The hyperfine ground state of an organic triplet with 13 nuclei

A spin 1, S₁, has H = Σ A S₁·I (model values, MHz) with 2 × ¹⁴N (I = 1, A = 60), 1 × ¹³C (I = 1/2, A = 30), 4 × ¹³C (I = 1/2, A = 4), 4 × ¹H (I = 1/2, A = 3) and 2 × ¹H (I = 1/2, A = −2). Bound the lowest energy E₀.

Bounds are rounded outwards (lower ones down, upper ones up), term by term in the sums for δ. Errors come from the printed bounds.

E₀ is at least the sum of the minima of H's parts, and for spins a ≤ b a dot product lies between −a(b+1) and ab. Nucleus by nucleus, E₀ ≥ −2×60×1×(1 + 1) − 30×(1/2)×(1 + 1) − 4×4×(1/2)×(1 + 1) − 4×3×(1/2)×(1 + 1) − 2×2×1×(1/2) = −300.

Call the groups' total spins S₂ to S₆. A star of bonds has no sign problem, so by Perron–Frobenius the ground state has each at its largest size, K = 2×1 = 2 for S₂, 1/2 for S₃, 4×1/2 = 2 for S₄, 4×1/2 = 2 for S₅ and 2×1/2 = 1 for S₆. Lieb–Mattis gives its total spin, S = |2 + 1/2 + 2 + 2 − 1 − 1| = 9/2. The collinear state gives E₀ ≤ −1×(60×2 + 30×1/2 + 4×2 + 3×2 + 2×1) = −151, and group by group E₀ ≥ −60×1×(2 + 1) − 30×(1/2)×(1 + 1) − 4×1×(2 + 1) − 3×1×(2 + 1) − 2×1×1 = −233.

Slice the couplings into nested layers, each with one coupling to a sum of spins S(…):
  30 S₁·S₂ ≥ −30×1×(2 + 1) = −90
  26 S₁·S(2,3) ≥ −26×1×(5/2 + 1) = −91
  S₁·S(2,3,4) ≥ −1×1×(9/2 + 1) = −5.5
  3 S₁·S(2,3,4,5) ≥ −3×1×(13/2 + 1) = −22.5
  −2 S₁·S₆ ≥ −2×1×1 = −2
So E₀ ≥ −211.

The negative couplings give at least −2, and the positive ones can be treated better. Split S₁ into 2 spins 1/2, and minimize each alone. For spin 1/2 and A > 0 the ground state has every group up and the central spin down, mixed with single flip-flops. Its energy is −ΣAK/2 − δ, where the secular equation reads δ = Σ A²K/(2ΣAK + 2δ − A). Here 2ΣAK = 298 and A²K = 60²×2 = 7200, 30²×1/2 = 450, 4²×2 = 32, 3²×2 = 18. The right side falls with δ, so upper and lower bounds alternate, starting from half the largest A:
  δ ≤ 30 gives δ ≥ 7200/298 + 450/328 + 32/354 + 18/355 ≥ 24.16 + 1.37 + 0.09 + 0.05 = 25.67
  δ ≥ 25.67 gives δ ≤ 7200/289.34 + 450/319.34 + 32/345.34 + 18/346.34 ≤ 24.89 + 1.41 + 0.1 + 0.06 = 26.46
  δ ≤ 26.46 gives δ ≥ 7200/290.92 + 450/320.92 + 32/346.92 + 18/347.92 ≥ 24.749 + 1.402 + 0.092 + 0.051 = 26.294
  δ ≥ 26.294 gives δ ≤ 7200/290.588 + 450/320.588 + 32/346.588 + 18/347.588 ≤ 24.778 + 1.404 + 0.093 + 0.052 = 26.327
So E₀ ≥ −2 − 2×(298/4 + 26.327) = −203.654.

From above, couple spins of sizes a and b to c (a ⊗ b → c), step by step. In a coupled state Sᵢ acts as gᵢS(X) (projection theorem), with g = 1 at first. Joining X to Y adds the energy G times the product S(X)·S(Y), where G = Σ A gᵢgⱼ over the bonds between them:
  Align S(2,3) to 5/2: g = 1/5 for spin 1/2 and 4/5 for spin 2.
  Align S(4,5) to 4: g = 1/2.
  S₁ with S(2,3), 1 ⊗ 5/2 → 3/2: product (3.75 − 2 − 8.75)/2 = −3.5, G = 60×(4/5) + 30×(1/5) = 54, energy −189; g scales by (2 − 3.5)/3.75 = −2/5 and 7/5.
  S(1,2,3) with S(4,5), 3/2 ⊗ 4 → 11/2: product (35.75 − 3.75 − 20)/2 = 6, G = 4×(−2/5)×(1/2) + 3×(−2/5)×(1/2) = −1.4, energy −8.4; g scales by (3.75 + 6)/35.75 = 3/11 and 8/11.
  S(1…5) with S₆, 11/2 ⊗ 1 → 9/2: product (24.75 − 35.75 − 2)/2 = −6.5, G = −2×(−6/55) = 12/55, energy −78/55.
So E₀ ≤ −189 − 8.4 − 78/55 = −2187/11, with S = 9/2.

Diagonalizing 93 states certifies −202.16 ≤ E₀ ≤ −202.15 MHz. Measured from the upper end, and relative to the 51.15 that it gains below the collinear state, the errors are 191% for nuclei, 60% for groups, 17% for layers, 2.9% for δ and 6.5% for the coupled state. At total Sᶻ = 9/2, ⟨Sᶻ⟩ ≈ −0.622 for S₁, 1.586 for S₂, 0.453 for S₃, 1.941 for S₄, 1.953 for S₅ and −0.811 for S₆.